Finite-size gap criteria for a 4-state chain with a matrix-product ground state

On an infinite chain with the states |0⟩, |1⟩, |2⟩, |3⟩, Ω has amplitudes ⋯A(s₁)A(s₂)⋯, where
A(0) = [[1,0], [1,0]]
A(1) = [[0,1], [1,2]]
A(2) = [[0,0], [1,1]]
A(3) = [[1,1], [1,0]]
In H = Σhᵢ, each h projects 2 adjacent sites on the kernel of their density matrix in Ω. Bound the bulk gap Δ.

All bounds are rounded outwards (lower ones down, upper ones up). The percentage width comes from the printed bounds, as does the percentage after “at least”, which is rounded down.

The entries of A(s₁)A(s₂) give the 2-site states that occur in Ω:
(1,1): |00⟩ + |03⟩ + |10⟩ + |11⟩ + |12⟩ + |13⟩ + 2|30⟩ + |31⟩ + |32⟩ + 2|33⟩
(1,2): |01⟩ + |03⟩ + 2|11⟩ + |12⟩ + 3|31⟩ + |32⟩ + |33⟩
(2,1): |00⟩ + |03⟩ + 3|10⟩ + 2|11⟩ + 2|12⟩ + 3|13⟩ + 2|20⟩ + |21⟩ + |22⟩ + 2|23⟩ + |30⟩ + |33⟩
(2,2): |01⟩ + |03⟩ + 5|11⟩ + 2|12⟩ + |13⟩ + 3|21⟩ + |22⟩ + |23⟩ + |31⟩ + |33⟩
They span 4 of 16 dimensions. Products of length 1 span all 2×2 matrices and 2 sites have exactly 4 zero-energy states. So on any longer stretch those differ only by their end indices, and Ω is the infinite chain's only one. The range of h is the orthogonal complement, spanned by these vectors:
|02⟩
|00⟩ + |01⟩ − |03⟩; |00⟩ − |10⟩ + |20⟩; |00⟩ − |13⟩ + |23⟩; |01⟩ + |30⟩ − |33⟩; |03⟩ − |12⟩ + |22⟩; |03⟩ − |22⟩ − |32⟩; |00⟩ + |12⟩ − |23⟩ − |33⟩; |01⟩ + |03⟩ − |11⟩ + |21⟩; |13⟩ − |20⟩ + |32⟩ − |33⟩; |10⟩ + |21⟩ − |22⟩ − |23⟩ + |32⟩ − |33⟩; |11⟩ − |13⟩ + |20⟩ − |21⟩ − |31⟩ + |32⟩

H² is H plus anticommutators, and only those of overlapping terms can be negative. Projectors obey {h₁,h₂} ≥ −c(h₁ + h₂), where c² is the largest eigenvalue x < 1 of h₁h₂. Its distinct blocks with such an x above 0:
On the 64 states connected to |000⟩ h₁ and h₂ have ranks 48 and 48; x = 0.3604
So c ≤ 0.601: H² ≥ (1 − 2c)H has coefficient −0.202 and fails.

Finite-size criteria. Let εₘ be the least nonzero level of m consecutive terms. Here ε₄ ≥ 0.3373, so for weights wⱼ the translates of (Σwⱼhⱼ)² sum to at least ε₄(Σwⱼ)²H/4, by Cauchy–Schwarz. That sum counts the products of terms n apart with weight qₙ = Σwⱼwⱼ₊ₙ. Compared with q₁H², it lacks only products of commuting terms, which are ≥ 0, and h² = h bounds its excess.
Knabe's flat weights: w = (1, 1, 1, 1), q = (4, 3, 2, 1), so 3H² + H ≥ (4²/4)·0.3373H, and Δ ≥ 0.1164.
Gosset and Mozgunov's j(m + 1 − j): w = (2, 3, 3, 2), q = (26, 21, 12, 4), so 21H² + 5H ≥ (10²/4)·0.3373H, and Δ ≥ 0.163.

The transfer map E(X) = ΣA(s)XA(s)ᵀ is [[2,1,1,2], [2,0,2,2], [2,2,0,2], [4,3,3,5]] on X₁₁,X₁₂,X₂₁,X₂₂. From (x + 2)x²(x − 9) = 0 its top eigenvalue is λ = 9, with left eigenvector L = [[8,5], [5,9]] and right R = [[2,2], [2,5]]. The next in modulus is −2, so the correlation length is 0.665.

One site has density matrix [[54,110,56,80], [110,430,197,210], [56,197,99,91], [80,210,91,146]]/729. A single mode Σₓe^(ikx)(Oₓ − ⟨O⟩)Ω is orthogonal to Ω, so Δ is at most its energy f/S, where f and S are the Fourier sums over all x of ⟨O₀†HOₓ⟩ and of the connected Cₓ = ⟨O₀†Oₓ⟩. Cₓ and S come from unrounded values. The 9 best distinct bounds from the |s⟩⟨t|, with k the best multiple of π/2 or π/3 for each O:
O | ⟨O⟩ | C₀, C₁, C₂ | f | k | S | Δ ≤
|0⟩⟨1| | 110/729 | 0.567, −0.00600, 0.00236 | 0.801 + 0.0445 cos k | π | 0.585 | 1.30
|1⟩⟨0| | 110/729 | 0.0513, −0.00600, 0.00236 | 0.04996 + 0.009952 cos k | π | 0.06962 | 0.575
|1⟩⟨1| | 430/729 | 0.242, 0.0357, 0.00192 | 0.289 + 0.0481 cos k | 0 | 0.317 | 1.07
|1⟩⟨2| | 197/729 | 0.0628, 0.0146, −0.00159 | 0.0744 + 0.0296 cos k | π/2 | 0.0658 | 1.14
|1⟩⟨3| | 70/243 | 0.117, −0.0254, 0.00948 | 790/6561 − 0.009796 cos k | π | 0.1926 | 0.677
|3⟩⟨0| | 80/729 | 0.0620, 0.0123, −0.000290 | 0.0748 + 0.0185 cos k | 0 | 0.0863 | 1.09
|3⟩⟨1| | 70/243 | 0.507, −0.0254, 0.00948 | 0.4968 + 0.04521 cos k | π | 0.5821 | 0.776
|3⟩⟨2| | 91/729 | 0.120, −0.00415, 0.00120 | 0.1176 + 0.02273 cos k | π | 0.1319 | 0.720
|3⟩⟨3| | 146/729 | 0.160, 0.0234, 0.000975 | 0.1766 + 0.02463 cos k | 0 | 0.2090 | 0.963
Optimizing a plane wave of one tensor B that replaces the A's on 1, 2, 3, 4 sites (12, 48, 192, 768 parameters, 5 s) gives Δ ≤ 0.30007, 0.300008, 0.300005, 0.300005 at k = π.

The lower bounds from each length follow. A semidefinite program also finds a γ for which H² − γH splits into positive m-term pieces and positive distant products, so Δ ≥ γ.
m | largest matrix | εₘ ≥ | Knabe | Gosset–Mozgunov | unknowns in the program | γ | seconds
2 | 64 | 0.3996 | none | none | 67 | 0.2986 | 0.08
3 | 256 | 0.3577 | 0.0365 | 0.0801 | 1830 | 0.299928 | 4
4 | 1024 | 0.3373 | 0.1164 | 0.163 | – | not run | 1

So 0.299928 ≤ Δ ≤ 0.300005, a width of 0.026% of the upper bound. The level ε₄ exceeds Δ by at least 12%.

Multiplying A(2) by t and rebuilding h gives these brackets, from γ on 3 terms and B on 3 sites:
t | correlation length | Δ
1/3 | 0.729 | 0.175 to 0.177
1/2 | 0.717 | 0.200 to 0.201
1 | 0.665 | 0.299 to 0.301
2 | 0.546 | 0.500 to 0.502
3 | 0.456 | 0.645 to 0.646